Symmetry sectors of spinless fermions on a graph of five sites and seven bonds

The bonds ⟨ij⟩ are 1–2, 1–3, 1–4, 2–5, 3–4, 3–5, 4–5. N fermions have H = Σ [V nᵢnⱼ − t(cᵢ†cⱼ + cⱼ†cᵢ)]. Enclose the lowest eigenvalue E₀, and find its symmetry, for
  (a) N = 3; t = 1; V = 6
  (b) N = 3; t = 2 on 1–2, 2–5 and −2 elsewhere; V = −1 on 1–2, 2–5 and 3 elsewhere
  (c) N = 3; t = −1 on 1–2, 2–5, 3–4 and 1 elsewhere; V = 2 on 1–2, 2–5 and −2 elsewhere
  (d) N = 3; t = 1 on 3–4 and 2 elsewhere; V = −4 on 1–2, 2–5, 3–4 and −2 elsewhere

Bounds are rounded outwards (lower ones down, upper ones up).

(a) Label each site by its occupation, and order the creation operators by site. A symmetry relabels them, and reordering gives a sign. Split the 10 states by their signs under the site swap (1 5)(3 4) and the site swap (1 5). In a sector, the amplitudes of a few configurations fix the rest, and each row below gives Hψ at one of them.

Sector (+ +), on 11100: one level, 11.

Sector (+ −), on 11100, 10110, 10101: [[13, 0, 1], [0, 18, −2], [2, −2, 13]]. Each diagonal entry, less the sizes of the rest of its row, gives the start of a Gershgorin disc: 12, 16, 9. So no level is below 9.

Sector (− +), on 11100, 10110, 01110: [[13, 0, −1], [0, 18, −1], [−4, −2, 6]]. Its characteristic polynomial is x³ − 37x² + 414x − 1306. At x = 5.32 − u, it is −(u³ + 21.04u² + 105.2272u + 0.140…), which has no zero for u ≥ 0, and at x = 5.33 it has the other sign, about 0.91. So the lowest root lies between 5.32 and 5.33.

Sector (− −), on 11100, 11001, 10101: [[11, −1, 1], [−4, 12, 0], [2, 0, 11]]. Gershgorin's discs start at 9, 8, 9. So no level is below 8.

So 5.32 ≤ E₀ ≤ 5.33, in sector (− +). Every level of the other sectors is at least 2.67 higher. A bound from the fully symmetric sector alone would have been false.

(b) Split the 10 states by their signs under the site swap (1 5)(3 4) and the site swap (1 5).

Sector (+ +), on 11100: one level, 4.

Sector (+ −), on 11100, 10110, 10101: [[0, 0, 2], [0, 9, 4], [4, 4, 4]]. Gershgorin's discs start at −2, 5, −4. So no level is below −4.

Sector (− +), on 11100, 10110, 01110: [[0, 0, 2], [0, 9, −2], [8, −4, 3]]. Its polynomial is x³ − 12x² + 3x + 144 = (x + 3)(x² − 15x + 48). The factor x² − 15x + 48 first vanishes at 15/2 − √33/2 ≈ 4.63. The lowest root is −3.

Sector (− −), on 11100, 11001, 10101: [[4, 2, 2], [8, −2, 0], [4, 0, 8]]. Its polynomial is x³ − 10x² − 16x + 176. At x = −4.14 − u, it is −(u³ + 22.42u² + 118.2188u + 0.113…), and at x = −4.13 it is about 1.07. So the lowest root lies between −4.14 and −4.13.

So −4.14 ≤ E₀ ≤ −4.13, in sector (− −). Every level of the other sectors is at least 0.13 higher. A bound from the fully symmetric sector alone would have been false.

(c) Split the 10 states by their signs under the site swap (1 5)(3 4) and the site swap (1 5).

Sector (+ +), on 11100: one level, 1.

Sector (+ −), on 11100, 10110, 10101: [[−1, 0, −1], [0, −6, −2], [−2, −2, −5]]. Its polynomial is x³ + 12x² + 35x + 14. At x = −7.69 − u, it is −(u³ + 11.07u² + 27.8483u + 0.273…), and at x = −7.68 it is about 0.0040. So the lowest root lies between −7.69 and −7.68.

Sector (− +), on 11100, 10110, 01110: [[−1, 0, −1], [0, −6, 1], [−4, 2, −2]]. Its polynomial is x³ + 9x² + 14x − 14. At x = −6.6 − u, it is −(u³ + 10.8u² + 25.88u + 1.856), and at x = −6.5 it is 0.625. So the lowest root lies between −6.6 and −6.5.

Sector (− −), on 11100, 11001, 10101: [[1, −1, −1], [−4, 4, 0], [−2, 0, −3]]. Gershgorin's discs start at −1, 0, −5. So no level is below −5.

So −7.69 ≤ E₀ ≤ −7.68, in sector (+ −). Every level of the other sectors is at least 1.08 higher. A bound from the fully symmetric sector alone would have been false.

(d) Split the 10 states by their signs under the site swap (1 5)(3 4) and the site swap (1 5).

Sector (+ +), on 11100: one level, −7.

Sector (+ −), on 11100, 10110, 10101: [[−5, 0, 2], [0, −8, −4], [4, −4, −3]]. Gershgorin's discs start at −7, −12, −11. So no level is below −12.

Sector (− +), on 11100, 10110, 01110: [[−5, 0, −2], [0, −8, −2], [−8, −4, −4]]. Its polynomial is x³ + 17x² + 68x − 8. At x = −10.4 − u, it is −(u³ + 14.2u² + 38.88u + 1.344), and at x = −10.3 it is 2.403. So the lowest root lies between −10.4 and −10.3.

Sector (− −), on 11100, 11001, 10101: [[−7, −2, 2], [−8, −8, 0], [4, 0, −5]]. Its polynomial is x³ + 20x² + 107x + 136. At x = −12.07 − u, it is −(u³ + 16.21u² + 61.2547u + 0.208…), and at x = −12.06 it is about 0.40. So the lowest root lies between −12.07 and −12.06.

So −12.07 ≤ E₀ ≤ −12.06, in sector (− −). Every level of the other sectors is at least 0.06 higher. A bound from the fully symmetric sector alone would have been false.